Charge transfer with three strictly correlated electrons on 6 sites of a triangular lattice

A finite lattice model has three electrons, at most one per site. Along two unit vectors at 60°, the sites are A (0,0), B (1,0), C (2,0), D (0,1), E (1,1), F (0,2):

  A B C
   D E
    F

The Coulomb pair energy 120/r is rounded to w = 120, 69, 60 at squared distances r² = 1, 3, 4. For 0 ≤ x ≤ 0.8 the mean occupations are ρ = A x, B 0.6, C x, D 1 − x, E 0.6, F 0.8 − x. A plan is a mixture of configurations (lists of occupied sites) with these means, and V(x) is the least mean repulsion of any plan.

The pair energies are
    B   C   D   E   F
A 120  60 120  69  60
B     120 120 120  69
C          69 120  60
D             120 120
E                 120

Lower bounds. For a potential u on the sites, let c be the least of repulsion minus summed u over the 20 configurations. Averaging over a plan gives V(x) ≥ c + Σ u_i ρ_i(x), a line of slope u_A + u_C − u_D − u_F. Each u below is optimal at the stated x, and a configuration that attains c is in brackets.
1. At x = 0, u = (9, 60, 0, 120, 111, 60) has c = 309 − 240 = 69 (ADE) and Σuρ = 270.6 − 171x, so V ≥ 339.6 − 171x.
2. At x = 0.8, u = (60, 120, 60, 69, 69, 0) has c = 300 − 240 = 60 (ABC) and Σuρ = 182.4 + 51x, so V ≥ 242.4 + 51x.
3. Lines 1 and 2 cross at x ≈ 0.44, where u = (18, 78, 18, 69, 69, 0) has c = 309 − 165 = 144 (ABE) and Σuρ = 157.2 − 33x, so V ≥ 301.2 − 33x.
4. Lines 1 and 3 cross at x ≈ 0.28, where u = (9, 60, 0, 78, 69, 18) has c = 180 − 27 = 153 (ACF) and Σuρ = 169.8 − 87x, so V ≥ 322.8 − 87x.

Upper bounds. At both ends, and wherever the highest line changes, a plan attains it:
x = 0: 0.4 BDF + 0.4 DEF + 0.2 BDE costs 0.4·309 + 0.4·360 + 0.2·360 = 339.6.
Lines 1 and 4, x = 16.8/84 = 0.2: 0.4 BDE + 0.2 AEF + 0.2 BDF + 0.2 CDF costs 0.4·360 + 0.2·249 + 0.2·309 + 0.2·249 = 305.4.
Lines 4 and 3, x = 21.6/54 = 0.4: 0.6 BDE + 0.4 ACF costs 0.6·360 + 0.4·180 = 288.
Lines 3 and 2, x = 58.8/84 = 0.7: 0.3 ABE + 0.3 ACE + 0.3 BCD + 0.1 ACF costs 0.3·309 + 0.3·249 + 0.3·309 + 0.1·180 = 278.1.
x = 0.8: 0.4 ACE + 0.2 ABC + 0.2 ABE + 0.2 BCD costs 0.4·249 + 0.2·300 + 0.2·309 + 0.2·309 = 283.2.
Mixing neighbouring plans attains it in between, so V is exact throughout. Its greatest sag below its end-to-end chord is 23.4, and relative to that the largest gap was 94% with 2 lines and 28% with 3.

At a kink two potentials are optimal, so their difference stops a combination of counts n from fluctuating:
x | slope | in every optimal plan
0.2 | −171 → −87 | n(ABC) = 1
0.4 | −87 → −33 | 4n(F) + 3n(D) + 2n(E) + n(A) = 5, and also n(AB) = 1
0.7 | −33 → 51 | n(ABC) = 2
For any bias b between −171 and −87, V(x) − bx is least at x = 0.2.